Effective mass along ∇x from the ground state's density, in a face-centred cubic lattice with space group Fm3̄m

In the infinite continuum, H = −∇² + (∇²√ρ)/√ρ has ground state √ρ, where

ρ = 1 + C₁ − 0.4 C₂
C₁ = cos x cos y cos z
C₂ = cos 3x cos y cos z + cyclic

For small k along ∇x the lowest band is φ|k|². Bound φ = m/m*, which is also a mean-field condensate's superfluid fraction at this density. “+ cyclic” adds the two images, under x → y → z → x, of all the terms before it in its sum.

Bounds are rounded outwards (lower ones down, upper ones up). Percentages come from the printed numbers.

For periodic u, the state √ρ exp(iκ(x + u)) has energy κ²J, where J = ⟨ρ|∇(x + u)|²⟩ is a mean over the cell. The best u is exact to order κ², so φ = min J. Subdividing the cell proves 0.19 ≤ ρ ≤ 1.81, so φ ≥ 0.19. By Cauchy–Schwarz, any conserved current also gives a lower bound. A uniform one gives φ ≥ 1/⟨1/ρ⟩ ≥ 0.76, and straight streamlines (Leggett) the mean of each line's harmonic mean, φ ≥ 0.79. At fixed x, ρ averages to 1, so no u(x) improves on φ ≤ 1.

Any u has a residual r = ∇·ρ∇(x + u), and correcting it would lower J by exactly ⟨r (−∇·ρ∇)⁻¹ r⟩. Replacing ρ there by its extremes puts the minimum between J − R/0.19 and J − R/1.81, where R = ⟨r (−∇²)⁻¹ r⟩. These 19 waves are needed, with −∇²f = tf:

wave | t | mean square
f₁ = sin x cos y cos z | 3 | 1/8
f₂ = sin 3x cos y cos z | 11 | 1/8
f₃ = sin x cos 3y cos z + sin x cos y cos 3z | 11 | 1/4
f₄ = sin 2x | 4 | 1/2
f₅ = sin 2x cos 2y + sin 2x cos 2z | 8 | 1/2
f₆ = sin 2x cos 2y cos 2z | 12 | 1/8
f₇ = sin 4x | 16 | 1/2
f₈ = sin 4x cos 2y + sin 4x cos 2z | 20 | 1/2
f₉ = sin 2x cos 4y + sin 2x cos 4z | 20 | 1/2
f₁₀ = sin 4x cos 2y cos 2z | 24 | 1/8
f₁₁ = sin 2x cos 4y cos 2z + sin 2x cos 2y cos 4z | 24 | 1/4
f₁₂ = sin 4x cos 4y + sin 4x cos 4z | 32 | 1/2
f₁₃ = sin 6x | 36 | 1/2
f₁₄ = sin 4x cos 4y cos 2z + sin 4x cos 2y cos 4z | 36 | 1/4
f₁₅ = sin 2x cos 4y cos 4z | 36 | 1/8
f₁₆ = sin 6x cos 2y + sin 6x cos 2z | 40 | 1/2
f₁₇ = sin 2x cos 6y + sin 2x cos 6z | 40 | 1/2
f₁₈ = sin 6x cos 2y cos 2z | 44 | 1/8
f₁₉ = sin 2x cos 6y cos 2z + sin 2x cos 2y cos 6z | 44 | 1/4

∇x·∇C₁ = −f₁ and ∇x·∇C₂ = −3 f₂ − f₃. So u = 0 has r = −f₁ + 1.2 f₂ + 0.4 f₃ and R = 1²×(1/8)/3 + 1.2²×(1/8)/11 + 0.4²×(1/4)/11 ≈ 0.06167, giving 0.675 ≤ φ ≤ 0.966, which gains nothing from below. Next vary u in f₁, f₂ and f₃.

−∇·(C₁∇f₁) = (1/4) f₄ + (1/2) f₅ + (3/4) f₆
−∇·(C₂∇f₁) = (1/4) f₄ + (1/4) f₆ + (1/2) f₇ + (3/4) f₈ + (3/4) f₉ + f₁₀ + f₁₁
−∇·(C₁∇f₂) = (3/4) f₄ + f₅ + (5/4) f₆ + (3/2) f₇ + (7/4) f₈ + 2 f₁₀
−∇·(C₂∇f₂) = (1/2) f₅ + (3/2) f₆ + (5/4) f₈ + (5/4) f₉ + 3 f₁₀ + (3/2) f₁₁ + 2 f₁₂ + (9/4) f₁₃ + (9/4) f₁₄ + (5/2) f₁₆ + (11/4) f₁₈
−∇·(C₁∇f₃) = f₅ + (5/2) f₆ + (7/4) f₉ + 2 f₁₁
−∇·(C₂∇f₃) = (1/2) f₄ + (5/4) f₈ − (5/4) f₉ + 3 f₁₀ + (3/2) f₁₁ + 2 f₁₂ + (9/4) f₁₄ + (9/2) f₁₅ + (5/2) f₁₇ + (11/4) f₁₉

With coefficients c₁, c₂ and c₃, J = 1 + 0.25 c₁ − 0.3 c₂ − 0.2 c₃ + 0.375 c₁² + 1.375 c₂² + 2.75 c₃². Near its minimum, u = −0.33 f₁ + 0.11 f₂ + 0.04 f₃ has J ≈ 0.9384 and
r = −0.01 f₁ − 0.01 f₂ − 0.04 f₃ − 0.025 f₄ + 0.037 f₅ + 0.043 f₆ − 0.231 f₇ − 0.2165 f₈ − 0.134 f₉ − 0.172 f₁₀ − 0.122 f₁₁ + 0.12 f₁₂ + 0.099 f₁₃ + 0.135 f₁₄ + 0.072 f₁₅ + 0.11 f₁₆ + 0.04 f₁₇ + 0.121 f₁₈ + 0.044 f₁₉.
Then R ≈ 0.00455 (its largest parts being 37% from f₇, 26% from f₈ and 9.9% from f₉), so 0.914 ≤ φ ≤ 0.936. The best u has the symmetry of ∇x·∇ρ, and all such waves up to a cutoff give:

symmetrized waves in u | J ≤ | φ ≥ | φ ≤ | width/(1 − φ) | time
5 with t ≤ 11 | 0.939 | 0.915 | 0.936 | 31% | 0.8 ms
11 with t ≤ 20 | 0.9346 | 0.9261 | 0.9337 | 11% | 0.5 ms
25 with t ≤ 40 | 0.9331 | 0.9310 | 0.9329 | 2.8% | 0.6 ms
58 with t ≤ 75 | 0.93259 | 0.93235 | 0.93257 | 0.33% | 6 ms
131 with t ≤ 136 | 0.932527 | 0.932506 | 0.932525 | 0.028% | 2 ms
292 with t ≤ 243 | 0.93252058 | 0.93251962 | 0.93252048 | 0.0013% | 14 ms

So 1.07236250 ≤ m*/m ≤ 1.07236350. Second order in ρ − 1 gives 1 − 0.06167, which is provably too high, by about 8.6% of 1 − φ.

Changing the modulation gives:

ρ | second order | certified φ
1 + 0.5 C₁ − 0.2 C₂ | 0.9846 | [0.9842, 0.9843]